Stability against breakup of charges (−1, +3, −1, −1) of masses (10, 1.5, 1.5, 1)

Four point charges move in continuous three-dimensional space, with H = Σ pᵢ²/2mᵢ + Σᵢ<ⱼ qᵢqⱼ/rᵢⱼ and ħ = 1. Particles 1 to 4 have charges −1, +3, −1, −1 and masses 10, 1.5, 1.5, 1. E is the bottom of the spectrum, at zero total momentum. Labels such as 12 name groups of particles. Is there a bound state, and by how much?

All bounds are rounded outwards (lower ones down, upper ones up). Percentages come from the printed numbers and, except the first trial function's, are rounded down.

By the HVZ theorem the continuum starts at the lowest breakup into two fragments. A trial energy proves binding only against lower bounds on those. A fragment with no attraction counts as 0, and a pair with attraction −g/r and ν = 1/mᵢ + 1/mⱼ has −g²/(2ν). Triples are bounded below by a verified local energy (Barta) or by their pairs. Upper bounds come from Gaussians or from their own breakups. Rounded outwards:
12: g = 3, ν = 23/30, energy [−5.8696, −5.8695]
23: g = 3, ν = 4/3, energy −3.375
24: g = 3, ν = 5/3, energy −2.7
123: [−8.1180, −8.1022], at least 38% below its pair 12
124: [−7.5400, −7.5221], at least 28% below its pair 12
234: [−5.0356, −5.0252], at least 48% below its pair 23

The breakups are:
fragments | their charges | energy
123 + 4 | +1, −1 | [−8.1180, −8.1022]
124 + 3 | +1, −1 | [−7.5400, −7.5221]
12 + 34 | +2, −2 | [−5.8696, −5.8695]
234 + 1 | +1, −1 | [−5.0356, −5.0252]
14 + 23 | −2, +2 | −3.375
13 + 24 | −2, +2 | −2.7
134 + 2 | −3, +3 | 0
The lowest is 123 + 4. If the lowest breakup has oppositely charged fragments, their 1/r tail binds them. Here every breakup is of that type. So the system is bound whatever a trial function gives.

A first trial function is exp(−Σ aᵢⱼrᵢⱼ²), with a₁₂ = 4.1, a₂₃ = 0.71, a₂₄ = 0.19 and the rest zero. Its kinetic energy is (3/2)Σaν ≈ (3/2)(4.1 × 23/30 + 0.71 × 4/3 + 0.19 × 5/3) ≈ 6.61. Each ⟨1/r⟩ is √(8/(πΩ)), where Ω is the pair's resistance in a network of conductances aᵢⱼ: Ω₁₂ = 0.2439, Ω₁₃ = 1.652, Ω₁₄ = 5.507, Ω₂₃ = 1.408, Ω₂₄ = 5.263, Ω₃₄ = 6.672. The potential energy is −3 × 3.231 + 1.242 + 0.6800 − 3 × 1.345 − 3 × 0.6956 + 0.6178 ≈ −13.28. The total, about −6.67, is 18% short of −8.1180.

Sums of such Gaussians, with every aᵢⱼ locally optimized as a random search adds terms, under a growing cap on their widths, give in ball arithmetic the upper bounds U. Margins are relative, and rounded down.
Gaussians | U | margin below −8.1180 | below −8.1022 (no proof) | seconds
1 | −7.25 | −10.7% | −10.6% | 0.01
3 | −8.26 | 1.74% | 1.94% | 0.05
8 | −8.60 | 5.93% | 6.14% | 0.2
20 | −8.7060 | 7.24% | 7.45% | 0.7
60 | −8.7331 | 7.57% | 7.78% | 1.8
200 | −8.7353 | 7.60% | 7.81% | 11

U first passes −8.1180 with three Gaussians. The system is bound, by at least 0.617. A separate splitting of H into triples gives E ≥ −8.913, so the binding energy is at most 0.811.

In the last trial state (⟨1/r⟩ is rounded so as to raise the energy, and ⟨r⟩ is uncertified):
pairs | qᵢqⱼ | ⟨1/r⟩ | ⟨r⟩ | ⟨r⟩ of the pair alone
12 | −3 | 3.9352 | 0.380 | 0.383
13 | +1 | 1.7092 | 0.805 | –
14 | +1 | 1.1363 | 1.28 | –
23 | −3 | 1.9164 | 0.793 | 0.667
24 | −3 | 1.2123 | 1.28 | 0.833
34 | +1 | 0.87617 | 1.54 | –